A trapped atom with Weyl spin–orbit coupling

A spin-½ particle in three continuum dimensions has H = ½p² + ½r² + ½σ·p − 0.2σ·L, with Pauli matrices σ and ħ = m = 1. Enclose E, the third level of total angular momentum J = 1/2.

Bounds, including intermediate ones, are rounded outwards (lower ones down, upper ones up). Relative gaps and percentages come from the printed numbers.

The oscillator states (n, ℓ) in this sector have ℓ = 0 or 1, and energy 2n + ℓ + 3/2. On them σ·L = 0 and −2. The term in σ·p joins (n, 0) to (n, 1), with the squared element 0.25(n + 3/2), and (n, 1) to (n + 1, 0), with 0.25(n + 1). The sector is a chain with energies aᵢ and bonds bᵢ from i to i + 1:
i | n, ℓ | aᵢ | bᵢ²
0 | 0, 0 | 1.5 | 0.375
1 | 0, 1 | 2.9 | 0.25
2 | 1, 0 | 3.5 | 0.625
3 | 1, 1 | 4.9 | 0.5
4 | 2, 0 | 5.5 | 0.875
5 | 2, 1 | 6.9 | 0.75
6 | 3, 0 | 7.5 | 1.125
7 | 3, 1 | 8.9 | 1
8 | 4, 0 | 9.5 | 1.375
9 | 4, 1 | 10.9 | 1.25

Cutting the chain gives upper bounds. For lower bounds, Cauchy–Schwarz trades each bond b of the tail for shifts −w and −b²/w of its two sites. If the tail then stays above ε, there are at most as many levels below ε as negative pivots dᵢ = aᵢ − ε − bᵢ²/dᵢ₊₁.

Keep 4 sites, with w alternating between 0.3 and 0.29 from b₃ on. Site 4 becomes 5.5 − 0.29 − 0.5/0.3 ≥ 3.543, and site 5 becomes 6.9 − 0.3 − 0.875/0.29 ≥ 3.582. Every two sites these rise by 1.2 and 1.1. At ε = 3.512:
  d₃ = 1.388 − 0.3 ≈ 1.088
  d₂ = −0.012 − 0.625/1.088 ≈ −0.5864485
  d₁ = −0.612 + 0.25/0.5864485 ≈ −0.185705
  d₀ = −2.012 + 0.375/0.185705 ≈ 0.0073
With two negative pivots, E ≥ 3.512. The plain cut at ε = 3.559 has
  d₃ = 1.341
  d₂ = −0.059 − 0.625/1.341 ≈ −0.52507
  d₁ = −0.659 + 0.25/0.52507 ≈ −0.182873
  d₀ = −2.059 + 0.375/0.182873 ≈ −0.0084
With three negative pivots, E ≤ 3.559.

Keep 8 sites, with w alternating between 0.18 and 0.2 from b₇ on. Site 8 becomes 9.5 − 0.2 − 1/0.18 ≥ 3.74444444, and site 9 becomes 10.9 − 0.18 − 1.375/0.2 ≥ 3.84500000. Every two sites these rise by 0.61 and 0.75. At ε = 3.51368020:
  d₇ = 5.3863198 − 0.18 ≈ 5.2063198
  d₆ = 3.9863198 − 1.125/5.2063198 ≈ 3.770236262
  d₅ = 3.3863198 − 0.75/3.770236262 ≈ 3.1873932745
  d₄ = 1.9863198 − 0.875/3.1873932745 ≈ 1.7118008045
  d₃ = 1.3863198 − 0.5/1.7118008045 ≈ 1.09422973982
  d₂ = −0.0136802 − 0.625/1.09422973982 ≈ −0.58485824174
  d₁ = −0.6136802 + 0.25/0.58485824174 ≈ −0.18622619122
  d₀ = −2.0136802 + 0.375/0.18622619122 ≈ 0.000000032
With two negative pivots, E ≥ 3.51368020. The plain cut at ε = 3.51368114 has
  d₇ = 5.38631886
  d₆ = 3.98631886 − 1.125/5.38631886 ≈ 3.77745636425
  d₅ = 3.38631886 − 0.75/3.77745636425 ≈ 3.187772555906
  d₄ = 1.98631886 − 0.875/3.187772555906 ≈ 1.711832526783
  d₃ = 1.38631886 − 0.5/1.711832526783 ≈ 1.094234212596
  d₂ = −0.01368114 − 0.625/1.094234212596 ≈ −0.584856846997
  d₁ = −0.61368114 + 0.25/0.584856846997 ≈ −0.18622611184
  d₀ = −2.01368114 + 0.375/0.18622611184 ≈ −0.000000049
With three negative pivots, E ≤ 3.51368114.

In exact arithmetic, with gaps relative to the oscillator energy 1:
sites | first w | lower | upper | relative gap | seconds
3 | 0.61 | 3.49 | 3.83 | 0.34 | 0.05
4 | 0.3 | 3.512 | 3.559 | 0.047 | 0.04
5 | 0.28 | 3.5135 | 3.5205 | 0.0070 | 0.04
6 | 0.2 | 3.51367 | 3.51414 | 4.7e-4 | 0.04
8 | 0.18 | 3.51368020 | 3.51368114 | 9.4e-7 | 0.04
10 | 0.17 | 3.51368024150 | 3.51368024221 | 7.1e-10 | 0.04

The eigenstate's weights on sites 0 to 7 are about 0.0406, 0.4394, 0.3211, 0.1676, 0.0286, 0.0025, 1.3e-4 and 5.4e-6 (uncertified). Second-order perturbation theory from site 2 gives 3.5 + 0.25/0.6 − 0.625/1.4 ≈ 3.4702, which is below the best lower bound by 4.3% of 1.

The lowest level at four values of J:
J | without σ·p | lower | upper
1/2 | 1.5 | 1.25410 | 1.25411
3/2 | 2.3 | 1.98656 | 1.98657
5/2 | 3.1 | 2.74137 | 2.74138
7/2 | 3.9 | 3.50842 | 3.50843
Of these, J = 1/2 is the lowest.